Two-sided bounds for a Dirac particle in the cut-off Coulomb potential

In the continuum in two dimensions (ħ = c = 1, unit mass), the radial Dirac equations are G′ + κG/r = (1 + E − V)F and F′ − κF/r = (1 − E + V)G, with V = −0.8/(r + 1). Bound the lowest level above −1 for κ = −1/2, κ = −3/2 and κ = 1/2. Errors are relative to the binding energy 1 − E.

Bounds are rounded outwards (lower ones down, upper ones up). Errors come from the printed numbers.

Eliminating F shows that Q = ∫[(G′ + κG/r)²/(1 + E − V) + (1 − E + V)G²] dr vanishes on an eigenfunction. Its denominator is positive for E > −1, as V ≤ 0. Completing the square with any guess y(r) for −F/G gives Q ≥ ∫(1 + y²)(L − E)G² dr, where L = V + (1 − y² + y′ − 2κy/r)/(1 + y²). So E ≥ inf L. Since Q falls as E rises, any G with Q < 0 at a trial energy under 1 puts a level below it (Talman's minimax). Averages are taken in G². From a simple start, and with coefficients from convex optimization, each step adds the term that does best and can be rounded and proved in interval arithmetic, with near ties going to the shorter formula. A few of the others, picked by rank, are compared with it, using unrounded and uncertified optima. The tables give L at a few radii, the lower bound's error, and the time to round and prove it. Errors are measured from the middle of a validated node count's interval.

Take κ = −1/2.
1. With y = 0.2, L = V + (0.96 + 0.2/r)/1.04 ≥ 0.715, tightest at r ≈ 0.96.
2. Adding r/√(4 + r²) removes 87% of the error. That gain would be 93% as large with e^(−0.5r) and 50% with e^(−0.2r). With y = 0.07 + 0.219r/√(4 + r²), y′ + y/r = 0.07/r + 0.219(8 + r²)/(4 + r²)^(3/2) and L ≥ 0.7769, tightest at r ≈ 0.56 and 3.0.
3. Adding r/√(0.25 + r²) removes 69% of the error. That gain would be 96% as large with 1/(0.5 + r) and 24% with r/(2 + r). With y = 0.005 + 0.196r/√(4 + r²) + 0.07r/√(0.25 + r²), y′ + y/r = 0.005/r + 0.196(8 + r²)/(4 + r²)^(3/2) + 0.28(1 + 2r²)/(1 + 4r²)^(3/2) and L ≥ 0.7835, tightest at r ≈ 2.4.
4. Adding 1/(2 + r) removes 60% of the error. That gain would be 86% as large with r/√(100 + r²) and 23% with r/(25 + r²). With y = 0.2 + 0.08r/√(4 + r²) + 0.0582r/√(0.25 + r²) − 0.3942/(2 + r), y′ + y/r = 0.2/r + 0.08(8 + r²)/(4 + r²)^(3/2) + 0.2328(1 + 2r²)/(1 + 4r²)^(3/2) − 0.7884/(r(2 + r)²) and L ≥ 0.7853, tightest at r ≈ 0.82 and 3.5.
A node count gives 0.786485 < E < 0.786486.
step | L(0.2) | L(0.85) | L(1.9) | L(3.6) | L(7) | error | time
1 | 1.218 | 0.717 | 0.748 | 0.803 | 0.851 | 33% | 10 ms
2 | 0.8787 | 0.7824 | 0.7817 | 0.7778 | 0.7933 | 4.5% | 60 ms
3 | 0.7882 | 0.7846 | 0.7842 | 0.7875 | 0.8075 | 1.4% | 0.2 s
4 | 0.7931 | 0.7854 | 0.7867 | 0.7854 | 0.7873 | 0.56% | 0.3 s
G = √r e^(−0.42r) has ⟨V⟩ ≈ −0.293986 and ⟨0.42²/(1.791 − V)⟩ ≈ 0.084948, whose sum is below −0.209, so E ≤ 0.791 (2.1%). G = √r e^(−0.505√(r² + 1)) has ⟨V⟩ ≈ −0.3008380 and ⟨(0.505r/√(1 + r²))²/(1.78665 − V)⟩ ≈ 0.0874840, whose sum is below −0.21335, so E ≤ 0.78665 (0.077%). The Schrödinger equation gives about 0.78773, rest mass included, which these bounds exclude even without the node count.

Take κ = −3/2. As V ≥ −0.8/r, E ≥ √(1 − (0.8/1.5)²) ≥ 0.8459 (84%).
1. With y = 0.18, L = V + (0.9676 + 0.54/r)/1.0324 ≥ 0.9079, tightest at r ≈ 4.2.
2. Adding 1/(2 + r) removes 85% of the error. That gain would be 99% as large with r/√(25 + r²). With y = 0.2107 − 0.28/(2 + r), y′ + 3y/r = 0.6321/r − 0.56(3 + r)/(r(2 + r)²) and L ≥ 0.9149, tightest at r ≈ 3.9 and ∞.
3. Adding r/√(4 + r²) removes 90% of the error. That gain would be 95% as large with 1/(5 + r). With y = 0.171 − 0.267/(2 + r) + 0.0383r/√(4 + r²), y′ + 3y/r = 0.513/r − 0.534(3 + r)/(r(2 + r)²) + 0.0383(16 + 3r²)/(4 + r²)^(3/2) and L ≥ 0.91601, tightest at r ≈ 1.5 and 5.1.
A node count gives 0.9161341 < E < 0.9161342.
step | L(1) | L(3) | L(5.3) | L(8.4) | L(10) | error | time
1 | 1.0603 | 0.9116 | 0.9089 | 0.9144 | 0.9168 | 9.8% | 20 ms
2 | 0.9508 | 0.9153 | 0.9152 | 0.9155 | 0.9156 | 1.5% | 70 ms
3 | 0.91798 | 0.91614 | 0.91602 | 0.91609 | 0.91613 | 0.15% | 0.2 s
G = r^(3/2) e^(−0.34r) has ⟨V⟩ ≈ −0.1397532 and ⟨0.34²/(1.91652 − V)⟩ ≈ 0.0562721, whose sum is below −0.08348, so E ≤ 0.91652 (0.46%). G = r^1.7 e^(−0.386r) has ⟨V⟩ ≈ −0.14093782 and ⟨(0.2/r − 0.386)²/(1.916157 − V)⟩ ≈ 0.05709441, whose sum is below −0.083843, so E ≤ 0.916157 (0.027%).

Take κ = 1/2.
1. With y = −0.74/r + 0.14, y′ − y/r = 1.48/r² − 0.14/r and L ≥ 0.8924, tightest at r ≈ 3.5.
2. Adding 1/(0.5 + r) removes 92% of the error. That gain would be 99% as large with r/(2 + r). With y = −0.4/r + 0.206 − 0.754/(0.5 + r), y′ − y/r = 0.8/r² − 0.206/r + 1.508(1 + 4r)/(r(1 + 2r)²) and L ≥ 0.9095, tightest at r ≈ 5.0.
3. Adding r/(2 + r) removes 92% of the error. That gain would be 87% as large with r/(4 + r²). With y = −0.69/r + 0.011 − 0.1811/(0.5 + r) + 0.20487r/(2 + r), y′ − y/r = 1.38/r² − 0.011/r + 0.3622(1 + 4r)/(r(1 + 2r)²) − 0.20487r/(2 + r)² and L ≥ 0.91094, tightest at r ≈ 4.1 and ∞.
A node count gives 0.9110659 < E < 0.9110660.
step | L(0.9) | L(2.7) | L(4.9) | L(7.9) | L(10) | error | time
1 | 1.0844 | 0.8970 | 0.8972 | 0.9118 | 0.9194 | 21% | 50 ms
2 | 0.9121 | 0.9109 | 0.9096 | 0.9103 | 0.9111 | 1.8% | 0.1 s
3 | 0.91102 | 0.91102 | 0.91095 | 0.91101 | 0.91103 | 0.14% | 0.3 s
G = r^(3/2) e^(−0.37r) has ⟨V⟩ ≈ −0.1492953 and ⟨(2/r − 0.37)²/(1.91123 − V)⟩ ≈ 0.0605158, whose sum is below −0.08877, so E ≤ 0.91123 (0.18%). G = r^1.61 e^(−0.395r) has ⟨V⟩ ≈ −0.14930536 and ⟨(2.11/r − 0.395)²/(1.911081 − V)⟩ ≈ 0.06038596, whose sum is below −0.088919, so E ≤ 0.911081 (0.017%).

Without the node counts, the best bounds above put E(−3/2) − E(−1/2) between 0.1293 and 0.1309, and E(1/2) − E(−3/2) between −0.00522 and −0.00492, which fixes the sign of this spin–orbit splitting.